Boundary terms in a cluster bound for the two-orbital Kanamori model on the square lattice at n = 2

Spin-½ electrons move on an infinite two-dimensional lattice. Each site i also has a second orbital, labelled i′. The bond vectors, in the lattice basis, are (1,0), (0,1). Each site has four bonds.

  H = Σ_bonds [−t T_ij − t′ T_i′j′] + Σ_sites [(U/2) q_i² + (U₂/2) q_i′² + ε′ q_i′ + U′ q_i q_i′ − J_H(2 S_i·S_i′ + (1/2) q_i q_i′ − P_ii′)],

with T_ij = Σ_σ (c†_iσ c_jσ + h.c.), q_i = n_i − 1, S_i the spin at i and P_ij = c†_i↑ c†_i↓ c_j↓ c_j↑ + h.c. Here t = 1, t′ = 0.2, U = 8, U₂ = 8, ε′ = 2, U′ = 4 and J_H = 2. There are n = 2 electrons per site, and e is the ground-state energy per site.

Take the cluster 00 01 10, with sites numbered 1 to 3 in that order. Sites are named by position, so 10 is the site at (1,0). Which equalities between the means of equivalent operators raise its lower bound on e most, starting from equal weights?

Bounds are rounded outwards (lower ones down, upper ones up). Gaps and percentages come from the printed numbers.

Averaging a ground state over the lattice's symmetries keeps its energy and gives equivalent terms equal means. So if a cluster operator h has the same total coefficient, for each type of term, as one cell of H − μ Σ (q_i + q_i′), then e = ⟨h⟩, which is at least the lowest level λ of h over all sectors of particle number and Sᶻ. Each bound has its own best μ, and a cluster's means refer to a mixture of the lowest states of h with the right density. The cluster has the bonds 12 13. Equal weights give
  h = −(T_12 + T_13) − 0.2(T_1′2′ + T_1′3′) + (4/3)(q_1² + q_1′² + q_2² + q_2′² + q_3² + q_3′²) + (q_1 q_1′ + q_2 q_2′ + q_3 q_3′) − (4/3)(S_1·S_1′ + S_2·S_2′ + S_3·S_3′) + (2/3)(P_11′ + P_22′ + P_33′) + (2/3)(q_1′ + q_2′ + q_3′) − μ[(1/3)(q_1 + q_1′ + q_2 + q_2′ + q_3 + q_3′)],
and e ≥ −2.3387 at μ ≈ 0.00. The largest sector has 400 states. Some of the means that should agree are (uncertified)
  q_1² 0.237, q_2² 0.135;
  S_1·S_1′ 0.167, S_2·S_2′ 0.203.

Upper bounds come from trial states. Uncorrelated sites, filled at random so as to minimize just the on-site terms, have energy −1. A Hartree–Fock state in a doubled cell (local spins up to 0.50 per orbital, hardly any net spin) gives e ≤ −1.3953. Separate strips holding 4/5 of the bonds, in matrix-product states of bond dimension 50, give e ≤ −1.3116. A gap is the distance from a lower bound to −1.3953, relative to the energy −1 + 1.3953 = 0.3953 gained over the uncorrelated sites.

If operators F and G are equivalent in the lattice, a multiple of F − G may be added to h, and the best one forces ⟨F⟩ = ⟨G⟩. Below, operators are averaged over the permutations generated by (2 3). For the five types of operator whose means disagree most, among simple ones on up to three orbitals, imposing just the most violated relation gives
  S_1·S_2′ − S_1′·S_2, with mean 0.113: e ≥ −2.2941;
  q_1² − q_2², with mean 0.102: e ≥ −2.1571;
  q_2² S_1·S_2′ − q_1² S_1′·S_2, with mean 0.052: e ≥ −2.2268;
  q_2² S_1′·S_2′ − q_1² S_1′·S_2′, with mean 0.040: e ≥ −2.2498;
  S_2·S_2′ − S_1·S_1′, with mean 0.036: e ≥ −2.2872.
Each step below makes such trials and keeps the best, reoptimizing all coefficients. An arrow is a translation, and ~ another symmetry.
step | F | G | their sites | ⟨F⟩, ⟨G⟩ before | both after | lower bound | its rise as a share of the starting gap
1 | q_1² | q_2² | 00 → 01 | 0.237, 0.135 | 0.178 | −2.1571 | 19%
2 | q_2² S_1·S_2′ | q_1² S_1′·S_2 | 01 00 ~ 00 01 | 0.010, −0.030 | −0.011 | −2.1046 | 5.6%
3 | S_2·S_2′ | S_1·S_1′ | 01 → 00 | 0.193, 0.185 | 0.191 | −2.0971 | 0.8%
4 | q_2² S_1′·S_2′ | q_1² S_1′·S_2′ | 01 00 ~ 00 01 | −0.070, −0.082 | −0.080 | −2.0896 | 0.8%
5 | q_2′² S_1·S_2 | q_1′² S_1·S_2 | 01 00 ~ 00 01 | −0.004, −0.007 | −0.006 | −2.0850 | 0.5%
6 | q_1′ | q_2′ | 00 → 01 | −0.0003, −0.009 | −0.004 | −2.0842 | 0.1%
7 | q_2′ q_1′² | q_1′ q_2′² | 01 00 ~ 00 01 | 0.002, −0.002 | −0.0001 | −2.0807 | 0.4%
8 | q_1′² | q_2′² | 00 → 01 | 0.018, 0.012 | 0.017 | −2.0787 | 0.2%
9 | q_1 q_1′ | q_2 q_2′ | 00 → 01 | −0.002, −0.007 | −0.003 | −2.0740 | 0.5%

At step 2 the largest mismatch, 0.084 between S_1·S_2′ and S_1′·S_2, would have gained 0.0268, against 0.0525 for the one kept. Steps 2, 4, 5 and 7 bring in operators that h did not contain. Rounded to three decimals, the final certificate, at μ = 0, adds to h
  1.499(q_1² − q_2²) + 1.795(q_2² S_1·S_2′ − q_1² S_1′·S_2) + 1.93(S_2·S_2′ − S_1·S_1′) + 1.305(q_2² S_1′·S_2′ − q_1² S_1′·S_2′) + 0.613(q_2′² S_1·S_2 − q_1′² S_1·S_2) + 1.366(q_1′ − q_2′) + 2.033(q_2′ q_1′² − q_1′ q_2′²) + 2.178(q_1′² − q_2′²) + 1.907(q_1 q_1′ − q_2 q_2′).
With 0, 1, 2, … electrons the lowest levels are about 9.00, 2.90, 0.34, −1.14, −1.86, −2.074, −2.074, −2.074, −1.84, −1.17, 0.30, 4.54, 13.00. The proved minimum gives e ≥ −2.0742. A separate certificate, not shown, has less rounded coefficients, and its own minimum over all particle numbers gives −2.0740.

Optimizing the weights of H's terms imposes 7 relations and gives −2.1057. Whole families (on any orbitals, primed or not), with X_ij = Σ_σ (c†_iσ c_jσ + h.c.)(n_i,−σ − ½), Y_ij = Σ_σ (c†_iσ c_jσ + h.c.)(n_i,−σ − n_j,−σ)², S_ij = ½ c†_i σ c_j + h.c. (σ being the Pauli matrices) and R_kij = c†_k↑ c†_k↓ (c_i↓ c_j↑ + c_j↓ c_i↑) + h.c., add to that:
family | more relations | lower bound | share of that gap closed
+ q_k² S_i·S_j | 6 | −2.0778 | 3.9%
+ S_i·S_j | 1 | −2.0879 | 2.5%
+ q_i q_j² | 6 | −2.1024 | 0.5%
+ X_ij | 6 | −2.1025 | 0.5%
+ q_k S_i·S_j | 6 | −2.1036 | 0.3%
+ S_k·S_ij | 6 | −2.1037 | 0.3%
+ the families on up to two orbitals together | 21 | −2.0850 | 2.9%
+ the families on up to three orbitals together | 59 | −2.0724 | 4.7%
The single families' largest mismatches at the optimized weights are q_2² S_1·S_2′ −0.001 against q_1² S_1′·S_2 −0.030; S_1·S_2′ −0.199 against S_1′·S_2 −0.313; q_2′ q_1′² 0.002 against q_1′ q_2′² −0.002; X_2′1′ 0.016 against X_1′2′ −0.018; q_2′ S_1′·S_2 0.001 against q_1′ S_1·S_2′ 0.0002; S_1·S_1′2′ 0.005 against S_2·S_1′2′ −0.007.
The families q_i² q_j², q_k q_i q_j, q_k² T_ij, q_k T_ij, R_kij, T_ij, q_i q_j, P_ij and Y_ij, with 28 relations in all, gain next to nothing alone and have no row. The last row took 6 s from a warm start, and the nine chosen relations reach 99.4% of its gain over their starting point.

The gap 0.6771 of the best bound splits among the terms of H by the difference of their uncertified means:
term | coefficient per site | mean in the bound | in the best trial state | part of the gap
q_i² | 4 | 0.169 | 0.068 | −0.404
q_i′² | 4 | 0.013 | 0.003 | −0.040
S_i·S_i′ | −4 | 0.192 | 0.232 | −0.160
T_ij | −2 | 0.959 | 0.361 | 1.196
T_i′j′ | −0.4 | 0.269 | 0.081 | 0.075
Three smaller terms, not listed, make up 0.010.

Result: −2.0724 ≤ e ≤ −1.3953, a gap of 171%. The lower bound comes from adding the families on up to three orbitals together, by a separate certificate that is not shown.